Li²⁺ in a spherical cavity with a metal wall: local-energy bounds

In atomic units, H = −½∇² − 3/r + 1 − 1.5/(9 − r²) acts in the 3D continuum region r < 3, with ψ = 0 at r = 3. The last two terms are the potentials of the charge that the nucleus and the electron induce on the grounded wall. Bound E, the lowest level with ℓ = 2, from both sides. Levels are counted within that sector.

Bounds are rounded outwards (lower ones down, upper ones up). Gaps come from the printed numbers.

Put r = 3x and write the radial function as r² f(x). On 0 < x < 1,
  Hf = [−(x − x³)f″ − (6 − 6x²)f′ − (18 − 15x − 18x² + 18x³)f]/(18x − 18x³).
The boundary condition is f(1) = 0. If f > 0 inside, E lies between the extremes of the local energy e = Hf/f (Barta). For e to stay finite, f needs f′(0) = −3f(0) (the cusp) and f″(1) = −(9/2)f′(1).

For f = a₀ + a₁x + a₂x² + a₃x³ that means 3a₀ + a₁ = 0, a₀ + a₁ + a₂ + a₃ = 0 and 9a₁ + 22a₂ + 39a₃ = 0, so f = 1 − 3x + 3x² − x³ = (1 − x)(1 − 2x + x²). It has a multiple zero at an end, and gives no two-sided bound.

Degree 5 allows:
  f = (1 − x)(33 − 66x + 60x² − 29x³ + 6x⁴) = 33 − 99x + 126x² − 89x³ + 35x⁴ − 6x⁵,
  f′ = −99 + 252x − 267x² + 140x³ − 30x⁴,
  f″ = 252 − 534x + 420x² − 120x³,
  (18x − 18x³)·Hf = 513x − 1617x² + 1620x³ + 249x⁴ − 1977x⁵ + 1842x⁶ − 738x⁷ + 108x⁸,
  e = (171 − 197x − 25x² + 230x³ − 174x⁴ + 36x⁵)/(198 − 198x − 36x² + 186x³ − 138x⁴ + 36x⁵).
Expand both polynomials in x^j(1 − x)^(5 − j):
j | numerator | denominator | ratio
0 | 171 | 198 | 0.8636
1 | 658 | 792 | 0.8308
2 | 897 | 1152 | 0.7786
3 | 683 | 870 | 0.7851
4 | 278 | 324 | 0.8580
5 | 41 | 48 | 0.8542
The denominators are positive, so f has no other zero and e is a weighted mean of the ratios. Rows 2 and 0, rounded outwards, prove 0.7786 ≤ E ≤ 0.8637. Subdivision sharpens that to 0.8057 ≤ E ≤ 0.8637, with e least near x = 0.54.

Degree 7 does better:
  f = (1 − x)(565 − 1130x + 1063x² − 611x³ + 226x⁴ − 50x⁵ + 5x⁶) = 565 − 1695x + 2193x² − 1674x³ + 837x⁴ − 276x⁵ + 55x⁶ − 5x⁷,
  f′ = −1695 + 4386x − 5022x² + 3348x³ − 1380x⁴ + 330x⁵ − 35x⁶,
  f″ = 4386 − 10044x + 10044x² − 5520x³ + 1650x⁴ − 210x⁵,
  (18x − 18x³)·Hf = 8283x − 24723x² + 22917x³ + 3432x⁴ − 25581x⁵ + 26688x⁶ − 15489x⁷ + 5463x⁸ − 1080x⁹ + 90x¹⁰,
  e = (2761 − 2719x − 560x² + 2743x³ − 2481x⁴ + 1191x⁵ − 300x⁶ + 30x⁷)/(3390 − 3390x − 402x² + 2712x³ − 2310x⁴ + 1056x⁵ − 270x⁶ + 30x⁷).
Expand both polynomials in x^j(1 − x)^(7 − j):
j | numerator | denominator | ratio
0 | 2761 | 3390 | 0.81445
1 | 16608 | 20340 | 0.81652
2 | 41107 | 50448 | 0.81484
3 | 55793 | 68502 | 0.81447
4 | 45146 | 55368 | 0.81538
5 | 21802 | 26718 | 0.81600
6 | 5824 | 7140 | 0.81569
7 | 665 | 816 | 0.81495
Rows 0 and 1 prove 0.81445 ≤ E ≤ 0.81652. Subdivision sharpens that to 0.81445 ≤ E ≤ 0.81556, with e least at x = 0.

The next level in the sector is Δ ≈ 2.32 higher. Polynomials fitted to flatten e about a numerical solution's energy, checked exactly, give:
degree | lower | upper | gap/Δ | seconds
5 | 0.796 | 0.837 | 0.018 | 0.008
7 | 0.81509 | 0.81555 | 2.0e-4 | 0.01
9 | 0.815319 | 0.815344 | 1.1e-5 | 0.01
11 | 0.81533138 | 0.81533205 | 2.9e-7 | 0.03

At E ≈ 0.8153 the eigenfunction's series begins 1 − 3x + 3.88x² − 2.95x³ + 1.43x⁴ − 0.353x⁵, and f/565 begins 1 − 3x + 3.88x² − 2.96x³ + 1.48x⁴ − 0.488x⁵. The printed f of degree 7 has ⟨r⟩ ≈ 1.824, against 1.824 for the eigenfunction (both uncertified). Its bounds are 4.8e-4 Δ apart, while its mean energy is only 3.0e-9 Δ above E (from unrounded values).

The sector's lowest level of H + g/r is concave in g, with slope ⟨1/r⟩. Local-energy bounds put it above 0.87444 at g = 0.1, above 0.75592 at g = −0.1 and below 0.81534 at g = 0. The two chords give 0.5910 ≤ ⟨1/r⟩ ≤ 0.5942.